Is Seidl's plan optimal for two electrons with a softened Coulomb repulsion?

On a continuous line, the unit cells from x = 0 to 10 have constant densities ρ = A 0.1, B 0.1, C 0.1, D 0.1, E 0.1, F 0.2, G 0.3, H 0.5, J 0.3, K 0.2. Pairs at distance d repel with w = 1/√(d² + 42.25). V is the least mean repulsion of any plan, a joint distribution of the 2 positions with density ρ.

Bounds on V are rounded outwards (lower ones down, upper ones up), and percentages come from the printed numbers. Numbers after “at least” are rounded down, and those after “within” up, as is the constant κ.

With ∫xρ = 12.5 and ∫x²ρ ≈ 90.87, the mean d² of a pair is at most 2(90.87 − 156.25/2) ≈ 25.5, which would need a fixed centre of mass. As w is falling and convex in d², V ≥ 0.121.

The running totals of ρ are 0.1, 0.2, 0.3, 0.4, 0.5, 0.7, 1, 1.5, 1.8, 2. Seidl's plan puts particles where they reach t and t + 1, for t uniform in (0, 1), moving linearly through
t | positions | repulsion, at the unrounded positions
0 | 0, 7 | 0.105
0.1 | 1, 7.2 | 0.111
0.2 | 2, 7.4 | 0.118
0.3 | 3, 7.6 | 0.126
0.4 | 4, 7.8 | 0.133
0.5 | 5, 8 | 0.140
0.7 | 6, 8.67 | 0.142
0.8 | 6.33, 9 | 0.142
1 | 7, 10 | 0.140
Integrating over t gives V ≤ 0.13166586. The plan would be optimal if w were convex in d, but w is concave below d ≈ 4.60. The tangent at d = 8.27 stays under w down to 0, and using it on that stretch makes w convex and gives V ≥ 0.12612170. The two differ because neighbours come within 2.67.

A plan on cell centres becomes a continuous one, with the same distances, when all particles slide together across their cells. This one gives V ≤ 0.13000:
probability | cells | d | repulsion, rounded
0.1 | AJ | 8 | 0.09701
0.1 | BJ | 7 | 0.10468
0.1 | CJ | 6 | 0.11305
0.1 | DK | 6 | 0.11305
0.1 | EK | 5 | 0.12194
0.2 | FH | 2 | 0.14704
0.3 | GH | 1 | 0.15206

For a lower bound, take any plan and round each coordinate up or down at random, independently and without bias, to a mesh of spacing h. That adds a variance of h²/6 on average, so if w″ ≤ κ the repulsion rises by at most κh²/6 for each pair. Here w″ peaks at d² = 63.375, and κ = 0.000737 suffices. Whatever the plan, each cell's weight goes equally to its ends, giving node occupations m. So for any potential u on the nodes, the rounded plan costs at least the mesh bound, Σmu + min(repulsion − Σu), minimized over all their configurations. For h = 1, with an optimal u rounded:
x = 0, 1, 2, 3, 4, 5, 6, 7, 8, 9, 10: m = 0.05, 0.1, 0.1, 0.1, 0.1, 0.15, 0.25, 0.4, 0.4, 0.25, 0.1; u = 0, 0.00767, 0.01603, 0.02439, 0.03329, 0.04237, 0.05003, 0.05182, 0.0468, 0.03844, 0.02936
Rounded down, Σmu is 0.078995 and the minimum is 0.050206, with particles at 7 and 7.

Finer meshes, with upper bounds from sliding plans across cells of side h (the best of which stands for V in gap/V), give
h | nodes | mesh bound | κh²/6, rounded up | V ≥ | V ≤ | gap/V | time
1 | 11 | 0.12920 | 0.00013 | 0.12907 | 0.13000 | 0.72% | 0.01 s
1/2 | 21 | 0.129486 | 0.000031 | 0.129455 | 0.129699 | 0.19% | <0.01 s
1/4 | 41 | 0.129558 | 0.000008 | 0.129550 | 0.129609 | 0.046% | 0.01 s
1/8 | 81 | 0.1295755 | 0.0000020 | 0.1295735 | 0.1295884 | 0.011% | 0.02 s
1/16 | 161 | 0.1295801 | 0.0000005 | 0.1295796 | 0.1295832 | 0.0028% | 0.05 s
1/32 | 321 | 0.12958116 | 0.00000012 | 0.12958104 | 0.12958197 | 0.00072% | 0.2 s

In the finest mesh plan, particles come as close as 0.031, and the centre of mass has variance 0.95, against 2.1 in Seidl's. A particle's mean distance to its nearest neighbour, by its cell, is (uncertified)
cell | A | B | C | D | E | F | G | H | J | K
Seidl's plan | 6.60 | 5.80 | 5.00 | 4.20 | 3.40 | 2.83 | 2.78 | 5.00 | 2.78 | 2.83
mesh plan | 7.48 | 6.79 | 6.15 | 5.52 | 5.00 | 2.83 | 0.80 | 2.00 | 6.30 | 5.03

The best of these bounds are 0.12958104 ≤ V ≤ 0.12958197, so Seidl's plan is too high by at least 1.6%. Changing the range in w = 1/√(d² + s), and taking the better of the mesh h = 1/16 and the bounds from Seidl's plan:
s | V ≥ | V ≤ | Seidl's plan | which is
4 | 0.2417 | 0.2418 | 0.2418 | optimal, as the tangent at d = 2.55 leaves w unchanged at all its distances
16 | 0.180234 | 0.180246 | 0.181498 | too high by at least 0.69%
110.25 | 0.08759 | 0.08761 | 0.08891 | too high by at least 1.4%
380.25 | 0.049831 | 0.049832 | 0.050185 | too high by at least 0.70%